Effective mass along ∇y from the ground state's density, in a rectangular lattice with plane group p2mm

In the infinite continuum, H = −∇² + (∇²√ρ)/√ρ has ground state √ρ, where

ρ = 1 + 0.25 C₁ + 0.25 C₂ + 0.5 C₃
C₁ = cos x
C₂ = cos x cos y
C₃ = cos 2y

The coordinates are the phases of the reciprocal basis vectors, in which ∇² = ∂x² + 0.5∂y². For small k along ∇y the lowest band is φ|k|². Bound φ = m/m*, which is also a mean-field condensate's superfluid fraction at this density.

Bounds are rounded outwards (lower ones down, upper ones up). Percentages come from the printed numbers.

For periodic u, the state √ρ exp(iκ(y + u)) has energy κ²J, where J = ⟨ρ|∇(y + u)|²⟩ is a mean over the cell. The best u is exact to order κ², so φ = min J/0.5. Subdivision and a term-by-term estimate prove 0.23 ≤ ρ ≤ 2, so φ ≥ 0.23. By Cauchy–Schwarz, any conserved current also gives a lower bound. A uniform one gives φ ≥ 1/⟨1/ρ⟩ ≥ 0.79, and straight streamlines (Leggett) the mean of each line's harmonic mean, φ ≥ 0.84. At fixed y, ρ averages to 1 + 0.5 cos 2y, so the best u(y) gives the harmonic mean of that, φ ≤ 0.87.

Any u has a residual r = ∇·ρ∇(y + u), and correcting it would lower J by exactly ⟨r (−∇·ρ∇)⁻¹ r⟩. Replacing ρ there by its extremes puts the minimum between J − R/0.23 and J − R/2, where R = ⟨r (−∇²)⁻¹ r⟩. These eight waves are needed, with −∇²f = tf:

wave | t | mean square
f₁ = cos x sin y | 1.5 | 1/4
f₂ = sin 2y | 2 | 1/2
f₃ = sin y | 0.5 | 1/2
f₄ = cos x sin 2y | 3 | 1/4
f₅ = cos 2x sin y | 4.5 | 1/4
f₆ = cos x sin 3y | 5.5 | 1/4
f₇ = cos 2x sin 2y | 6 | 1/4
f₈ = sin 4y | 8 | 1/2

∇y·∇C₁ = 0, ∇y·∇C₂ = −0.5 f₁ and ∇y·∇C₃ = −f₂. So u = 0 has r = −0.125 f₁ − 0.5 f₂ and R = 0.125²×(1/4)/1.5 + 0.5²×(1/2)/2 ≈ 0.06510, giving 0.43 ≤ φ ≤ 0.94, which gains nothing from below. Next vary u in f₁ and f₂.

−∇·(C₁∇f₁) = (1/4) f₃ + (5/4) f₅
−∇·(C₂∇f₁) = (1/4) f₂ + (3/4) f₇
−∇·(C₃∇f₁) = −(1/4) f₁ + (5/4) f₆
−∇·(C₁∇f₂) = 2 f₄
−∇·(C₂∇f₂) = (1/2) f₁ + (3/2) f₆
−∇·(C₃∇f₂) = 2 f₈

With coefficients c₁ and c₂, J = 0.5 + 0.0625 c₁ + 0.5 c₂ + 0.34375 c₁² + 0.0625 c₁c₂ + c₂². Near its minimum, u = −0.07 f₁ − 0.25 f₂ has J ≈ 0.4359 and
r = 0.0025 f₁ + 0.004375 f₂ + 0.004375 f₃ + 0.125 f₄ + 0.021875 f₅ + 0.1375 f₆ + 0.013125 f₇ + 0.25 f₈.
Then R ≈ 0.00613 (its largest parts being 64% from f₈, 21% from f₄ and 14% from f₆), so 0.818 ≤ φ ≤ 0.866. The best u has the symmetry of ∇y·∇ρ, and all such waves up to a cutoff give:

symmetrized waves in u | J/0.5 ≤ | φ ≥ | φ ≤ | width/(1 − φ) | time
3 with t ≤ 2 | 0.872 | 0.819 | 0.866 | 33% | 0.7 ms
7 with t ≤ 5.5 | 0.868 | 0.832 | 0.864 | 22% | 8 ms
17 with t ≤ 13.5 | 0.8577 | 0.8547 | 0.8574 | 1.9% | 0.9 ms
38 with t ≤ 33 | 0.856729 | 0.856639 | 0.856718 | 0.055% | 0.8 ms
84 with t ≤ 73.5 | 0.8566970 | 0.8566950 | 0.8566968 | 0.0013% | 5 ms

So 1.1672741 ≤ m*/m ≤ 1.1672766. Second order in ρ − 1 gives 1 − 0.06510/0.5, which is provably too high, by about 9.1% of 1 − φ. Along ∇x, φ lies in [0.955, 0.956], so that direction is lighter.

Changing the modulation gives:

ρ | second order | certified φ
1 + 0.125 C₁ + 0.125 C₂ + 0.25 C₃ | 0.967 | [0.966, 0.967]
1 + 0.25 C₂ + 0.5 C₃ | 0.870 | [0.861, 0.862]
1 + 0.25 C₁ + 0.5 C₃ | 0.875 | [0.861, 0.862]
1 + 0.25 C₁ + 0.25 C₂ | 0.995 | [0.994, 0.995]